Weighted cluster bounds for the Kondo lattice model on the dimerized chain at n = 1/2

Spin-½ electrons move on an infinite one-dimensional lattice with sites A and B in each cell. Each site i also has a localized spin ½, labelled i′. Each cell's bonds, with the far end's cell offset in brackets, are of two types:
  α (strong): A–B, with t = 1
  β (weak): B–A(1), with t = 0.7
Each site has two bonds.

  H = −Σ_bonds t T_ij + Σ_sites J_K S_i·S_i′,

with T_ij = Σ_σ (c†_iσ c_jσ + h.c.), n_i = n_i↑ + n_i↓ and S_i the spin at i. Here J_K = 6. There are n = 1/2 electrons per site, or 1 per cell, and e is the ground-state energy per site. How well do clusters of 2 to 5 sites, and stars, bound e from below?

Bounds are rounded outwards (lower ones down, upper ones up), and levels are rounded down unless marked “about”. Unless stated otherwise, gaps and percentages come from the printed numbers.

Single bonds. Sharing each site's terms equally among its bonds writes H − μ Σ n_i, with μ = −4, as a sum of two-site operators h.
  α, 1 per cell: h = −T_12 + 3(S_1·S_1′ + S_2·S_2′) + 2(n_1 + n_2). With N = 0 to 4 electrons the lowest levels are 0, 1.25 − 0.5√19 ≥ −0.9295, −0.7351, 5.25 − 0.5√19 ≥ 3.0705 and 8.
  β, 1 per cell: h = −0.7 T_12 + 3(S_1·S_1′ + S_2·S_2′) + 2(n_1 + n_2). The levels are 0, 1.25 − 0.1√379 ≥ −0.6968, −0.6121, 5.25 − 0.1√379 ≥ 3.3032 and 8.
A cell has ⟨Σ n_i⟩ = 1, so e ≥ [−0.9295 − 0.6968 − 4]/2 ≥ −2.8132.

Stars. Give each site its own terms, with μ = −4.5, and half of each of its bonds. Its neighbours then enter through a single orbital 2, with hopping ½√(Σt²).
  Σt² = 1² + 0.7², so h = −√0.3725 T_12 + 6 S_1·S_1′ + 4.5 n_1, with lowest levels 0, −0.05√149 ≥ −0.6104, −0.4902, −0.0413 and 9 for N = 0 to 4.
So e ≥ [2 × (−0.6104) − 4.5]/2 = −2.8604.

Upper bounds come from trial states. Uncorrelated sites, filled at random so as to minimize just the on-site terms, have energy −2.25. A Fermi sea among frozen local spins (a net spin of 0.25 per site) gives e ≤ −1.3134. Matrix-product states of bond dimension 16 and 40 give e ≤ −2.6018 and −2.6019, the last with Sᶻ = 1/2 per cell. A gap is the distance from a lower bound to −2.6019, relative to the energy −2.25 + 2.6019 = 0.3519 gained over the uncorrelated sites.

Anderson's clusters. Averaging a ground state over the lattice's symmetries keeps its energy and gives equivalent terms equal means. All sites are equivalent. So if a cluster operator h has the same total coefficient, for each type of term, as one cell of H − μ Σ n_i, then 2e − μ = ⟨h⟩, which is at least the lowest level λ of h over all sectors of particle number and Sᶻ. Each bound has its own best μ, and a cluster's means refer to a mixture of the lowest states of h with the right density. The table gives the lower bound on e when each total is shared equally, and when the shares are optimized. Sites are named by position, so B1 is site B of cell 1.
row | sites | bonds | largest sector | equal weights | optimized | gap | seconds
(a) | A0 B0 A1 | 1α 1β | 56 | −2.6549 | −2.6497 | 14% | <0.1
(b) | A0 B0 A1 B1 | 2α 1β | 346 | −2.6440 | −2.6389 | 11% | 0.2
(c) | A0 B0 A1 B1 A2 | 2α 2β | 2252 | −2.6313 | −2.6197 | 5.1% | 3

Number the sites as listed, from 1. Row (a) has bonds α 12, β 23. Its optimized weights, at μ = −4.559, round to
  h = −T_12 − 0.7 T_23 + 4.104 S_1·S_1′ + 5.274 S_2·S_2′ + 2.622 S_3·S_3′ + 3.097 n_1 + 4.043 n_2 + 1.978 n_3.
With 0, 1, 2, … electrons the lowest levels are about 0.00, −0.740, −0.740, −0.13, 3.83, 9.92, 18.24. The proved minimum gives e ≥ [−0.7404 − 4.559]/2 = −2.6497.

Row (b) has bonds α 12 34, β 23. In its certificate, at μ = −4.33, h is the sum over rows of the coefficient times the average of the operators.
operators | equal share | mean at equal shares (uncertified) | optimized coefficient, rounded
S_i·S_i′, total 12:
  S_1·S_1′, S_4·S_4′ | 1/2 | −0.36 | 4.34
  S_2·S_2′, S_3·S_3′ | 1/2 | −0.37 | 7.66
n_i, total 8.66:
  n_1, n_4 | 1/2 | 0.48 | 3.04
  n_2, n_3 | 1/2 | 0.52 | 5.62
The terms that leave no choice add −(T_12 + T_34)/2 − 0.7 T_23.
The levels are about 0.00, −0.69, −0.948, −0.923, −0.55, 2.60, 5.74, 11.15, 17.32. The proved minimum gives e ≥ [−0.9478 − 4.33]/2 = −2.6389. Equal weights let ⟨n_2⟩ exceed ⟨n_1⟩ by 0.04, and the optimum brings both to about 0.50.

Reweighting (b) gains 0.0051, or 12% of its gap at equal weights. By the unrounded bounds of separate runs, reweighting only n_i gives 5% of that gain and only S_i·S_i′ gives 1%.

The gap 0.0370 of (b) splits among the terms of H by the difference of their uncertified means:
term | coefficient per site | mean in the bound | in the best trial state | part of the gap
T_ij on α bonds | −0.5 | 0.5985 | 0.6189 | −0.010
T_ij on β bonds | −0.35 | 0.4496 | 0.2890 | 0.056
S_i·S_i′ | 6 | −0.3637 | −0.3652 | −0.009

Result: −2.6197 ≤ e ≤ −2.6019, a gap of 5.1%. The lower bound comes from row (c), by a separate certificate that is not shown.